O(6) quantum rotors on the body-centred cubic lattice

Each site of the infinite body-centred cubic lattice has a unit vector n with 6 components, whose squared angular momentum L² has levels l(l + 4). A site has 8 neighbours.
H = ½ Σ L_i² − 4 Σ_⟨ij⟩ n_i·n_j.
Bound the ground-state energy per site, e.

Bounds are rounded outwards (lower ones down, upper ones up). Gaps come from the printed bounds.

Write the coupling as −16n·γn, where the matrix γ has 1/8 on bonds. Then −1 ≤ γ ≤ 1, and dropping L² gives e ≥ −16. Next give each bond the share |γ_ij| of its ends' kinetic energy. Its ground state is rotation invariant, and there it is |γ_ij| times the pendulum L² − 32 cos θ, with cos θ = n_i·n_j, which is tridiagonal on the zonal harmonics C_l, since cos θ C_l = ((l + 4)C_(l+1) + l C_(l−1))/(2l + 4). Its off-diagonal entries are negative, so putting any positive numbers in place of the C_l bounds it by the least ratio of a row's value to its C_l. Successive ratios C_l/C_(l−1) = 0.5, 0.387, 0.305, 0.245, 0.202, 0.215, 1, 1, … give at least −16. The shares add up to ½ per site, so e ≥ −8.000.

Completing a square gives L_i² ≥ div F_i − F_i² for any tangent field F_i. For a matrix B = b(γ), let F_i be the part of (Bn)_i tangent to the sphere, and s = n_i·(Bn)_i. Then L_i² ≥ 5(B_ii − s) + s² − (Bn)_i², and s² − 5s ≥ −25/4. What is left of H is a quadratic form in unit vectors, which its extreme eigenvalue bounds, so
e ≥ (5/2) tr b − 25/8 − ½ max(b² + 32γ),
with the trace taken per site and the maximum over −1 ≤ γ ≤ 1. Closed walks give tr γ² = 8/8² = 1/8, tr γ⁴ = 216/8⁴ and tr γ⁶ = 8000/8⁶, while tr γ = tr γ³ = tr γ⁵ = 0.
b = 4.82 − 3.32γ has tr b = 4.82 and b² + 32γ = 23.2324 − 0.0048γ + 11.0224γ² ≤ 34.26, so e ≥ −8.205.
b = 5.65 − 3.18γ − 2.03γ² has tr b = 5.39625 and b² + 32γ = 31.9225 − 3.934γ − 12.8266γ² + 12.9108γ³ + 4.1209γ⁴ ≤ 32.194, so e ≥ −5.732.
b = 5.66 − 2.83γ − 1.54γ² − 1.05γ³ has tr b = 5.4675 and b² + 32γ = 32.0356 − 0.0356γ − 9.4239γ² − 3.1696γ³ + 8.3146γ⁴ + 3.234γ⁵ + 1.1025γ⁶ ≤ 32.058, so e ≥ −5.486.
The spherical model's b = √(32 − 32γ) has tr b ≥ 5.5492 by Gauss quadrature, so e ≥ −5.252, which is the spin-wave energy less 25/8.

From above, independent rotors with |ψ|² = exp(κ cos θ) have ⟨cos θ⟩ = m(κ) = I₃(κ)/I₂(κ) and energy (5/8)κm − 16m². At κ = 8.9, m = 0.74555 and e ≤ −4.746. The bound from a Jastrow state, |ψ|² = exp(−0.22 × potential energy), is only −0.998. If |ψ|² is the distribution of the directions of correlated Gaussian vectors, the bound is only −4.025.

The table collects the lower bounds, by the degree of b. Gaps to −4.746 are relative to the best trial state's |e|, 4.746.
method | e ≥ | gap | seconds
single bonds | −8.000 | 69% | –
degree 1 | −8.205 | 73% | 0.006
degree 2 | −5.732 | 21% | 0.02
degree 3 | −5.486 | 16% | 0.009
degree 5 | −5.315 | 12% | 0.01
degree 8 | −5.266 | 11% | 0.06
square root | −5.252 | 11% | 0.1
So −5.252 ≤ e ≤ −4.746. Second-order perturbation theory gives −(4 × 16)/30 ≈ −2.133, above a trial state. Spin waves give −16 + 5/2 × 5.549 ≈ −2.13, above a trial state.

With the coupling scaled, and the better lower bound's gap relative to the size of the upper bound:
factor | e ≥ (bonds) | e ≥ (square root) | e ≤ | state | gap
1/8 | −0.2566 | −0.0411 | −0.0317 | Jastrow | 30%
1/4 | −0.919 | −0.189 | −0.121 | Gaussian | 56%
1/2 | −2.91 | −1.32 | −0.94 | product | 40%
2 | −19.88 | −15.51 | −14.85 | product | 4.4%
4 | −46.08 | −39.38 | −38.55 | product | 2.2%
16 | −218.12 | −203.64 | −202.25 | product | 0.69%